Building a superpotential for a sum of two powers in two dimensions, one function at a time

In the continuum in two dimensions, H = −∇² + V(r) (ħ = 1, mass ½), with V(r) = r³ + 0.2√r. Bound the lowest level E with m = 0 and with |m| = 2 by factorizing H. Errors are relative to the kinetic energy.

Bounds are rounded outwards (lower ones down, upper ones up). Errors come from the printed numbers, unless stated otherwise.

For m = 0 and any φ(r), let A = d/dr − 1/(2r) + φ. On reduced radial functions H = A†A + L, where L = V + φ′ + φ/r − φ², so E ≥ inf L (Barta), as A†A ≥ 0. If the solution of Au = 0 has a finite norm and energy, it gives the upper bound ⟨L⟩. Maximizing inf L is a convex problem. Of 35 candidate terms, each step adds the one that does best and can be rounded and proved in interval arithmetic, with near ties going to the shorter formula. A few of the others, picked by rank, are compared with it, using unrounded and uncertified optima. The tables give each step's bounds, L at a few radii, and the time to round and prove the lower bound. Errors are measured from the middle of the node count's interval.

1. Alone, r leaves an error of 16%. Using r/√(4 + r²) instead would make it 2.0 times as large, and using r/(4 + r²) instead would make it 2.8 times as large. With φ = 1.2r, L = 2.4 + 0.2√r − 1.44r² + r³ ≥ 2.15, tightest at r ≈ 0.92. Here u = √r exp(−0.6r²).
2. Adding r e^(−0.25r²) removes 87% of the error. That gain would be 97% as large with r/√(4 + r²), under 1% with r^(1/4) and under 1% with a constant. With φ = 1.72r − 0.554r e^(−0.25r²), L = 3.44 + 0.2√r − 2.9584r² + r³ − 1.108e^(−0.25r²) + 2.18276r²e^(−0.25r²) − 0.306916r²e^(−0.5r²) ≥ 2.331, tightest at r ≈ 0 and 1.1. Here u = √r exp(−0.86r² − 1.108e^(−0.25r²)).
3. Adding r e^(−25r²) removes 76% of the error. That gain would be 99% as large with e^(−5r), 95% with √r and under 1% with 1/r. With φ = 1.76r − 0.614r e^(−0.25r²) + 0.03r e^(−25r²), L = 3.52 + 0.2√r − 3.0976r² + r³ − 1.228e^(−0.25r²) + 2.46828r²e^(−0.25r²) − 0.376996r²e^(−0.5r²) + 0.06e^(−25r²) − 1.6056r²e^(−25r²) − 0.0009r²e^(−50r²) + 0.03684r²e^(−25.25r²) ≥ 2.3514, tightest at r ≈ 0.68 and 1.7.
4. Adding r/√(4 + r²) removes 45% of the error. That gain would be 83% as large with r/(1 + r²). With φ = 2.3r − 0.139r e^(−0.25r²) + 0.032r e^(−25r²) − 2.0306r/√(4 + r²), φ′ = 2.3 + 0.0695(r² − 2)e^(−0.25r²) + (0.032 − 1.6r²)e^(−25r²) − 8.1224/(4 + r²)^(3/2) and L ≥ 2.3542, tightest at r ≈ 0.28, 0.79 and 1.5.
5. Adding a constant removes 43% of the error. That gain would be 101% as large with r^(1/4) (a longer formula, which leaves nearly the same error). With φ = 2.6r + 0.11r e^(−0.25r²) + 0.01r e^(−25r²) − 3.138r/√(4 + r²) + 0.00066, φ′ = 2.6 + 0.055(2 − r²)e^(−0.25r²) + (0.01 − 0.5r²)e^(−25r²) − 12.552/(4 + r²)^(3/2) and L ≥ 2.3557, tightest at r ≈ 0.044, 0.24, 0.70 and 1.4.

A validated node count gives 2.3576794 < E < 2.3576795, with a kinetic energy near 1.33.
step | lower | error | upper | error | L(0.06) | L(0.36) | L(0.74) | L(1.2) | L(2) | time
1 | 2.15 | 16% | 2.385 | 2.1% | 2.44 | 2.38 | 2.19 | 2.27 | 4.92 | 7 ms
2 | 2.331 | 2.0% | 2.357778 | 0.0074% | 2.378 | 2.387 | 2.346 | 2.332 | 2.527 | 40 ms
3 | 2.3514 | 0.47% | 2.357693 | 0.0010% | 2.3884 | 2.3546 | 2.3518 | 2.3653 | 2.3887 | 80 ms
4 | 2.3542 | 0.26% | 2.357695 | 0.0012% | 2.3912 | 2.3569 | 2.3544 | 2.3557 | 2.4309 | 0.1 s
5 | 2.3557 | 0.15% | 2.357694 | 0.0011% | 2.3564 | 2.3572 | 2.3558 | 2.3567 | 2.4389 | 0.2 s

Refitting without one term multiplies the final unrounded error by 10 (r), 1.1 (r e^(−0.25r²)), 1.3 (r e^(−25r²)), 3.1 (r/√(4 + r²)) and 1.7 (a constant).

For |m| = 2, L = V + φ′ + 5φ/r − φ².

1. Alone, r leaves an error of 7.1%. Using r/√(25 + r²) instead would make it 1.4 times as large, and using r/(25 + r²) instead would make it 1.7 times as large. With φ = 1.5r, L = 9 + 0.2√r − 2.25r² + r³ ≥ 7.55, tightest at r ≈ 1.5. Here u = r^(5/2) exp(−0.75r²).
2. Adding r e^(−0.25r²) removes 92% of the error. That gain would be 97% as large with r/√(4 + r²). With φ = 1.78r − 0.471r e^(−0.25r²), L = 10.68 + 0.2√r − 3.1684r² + r³ − 2.826e^(−0.25r²) + 1.91226r²e^(−0.25r²) − 0.221841r²e^(−0.5r²) ≥ 7.85, tightest at r ≈ 1.5. Here u = r^(5/2) exp(−0.89r² − 0.942e^(−0.25r²)).
3. Adding r e^(−0.04r²) removes 82% of the error. That gain would be 99.8% as large with r/√(25 + r²). With φ = 2.4r − 0.323r e^(−0.25r²) − 0.763r e^(−0.04r²), L = 14.4 + 0.2√r − 5.76r² + r³ − 4.578e^(−0.04r²) + 3.72344r²e^(−0.04r²) − 0.582169r²e^(−0.08r²) − 1.938e^(−0.25r²) + 1.7119r²e^(−0.25r²) − 0.492898r²e^(−0.29r²) − 0.104329r²e^(−0.5r²) ≥ 7.8722, tightest at r ≈ 1.1 and 1.9.

A validated node count gives 7.8769748 < E < 7.8769749, with a kinetic energy near 4.61.
step | lower | error | upper | error | L(0.5) | L(0.95) | L(1.3) | L(1.7) | L(2) | time
1 | 7.55 | 7.1% | 7.897 | 0.43% | 8.70 | 8.02 | 7.62 | 7.67 | 8.28 | 7 ms
2 | 7.85 | 0.59% | 7.87771 | 0.016% | 7.900 | 7.867 | 7.855 | 7.857 | 7.943 | 40 ms
3 | 7.8722 | 0.10% | 7.876990 | 0.00033% | 7.9167 | 7.8747 | 7.8737 | 7.8739 | 7.8740 | 70 ms

At step 3 the dual optimum (uncertified), the lowest-energy distribution that these terms can't rule out, puts probabilities 0.695 and 0.305 at r ≈ 1.12 and 1.89. Its ⟨r⟩ ≈ 1.35 and ⟨V⟩ ≈ 3.27 compare with the true 1.35 and 3.27.

These factorizations alone put the excitation energy between 5.5145 and 5.5213.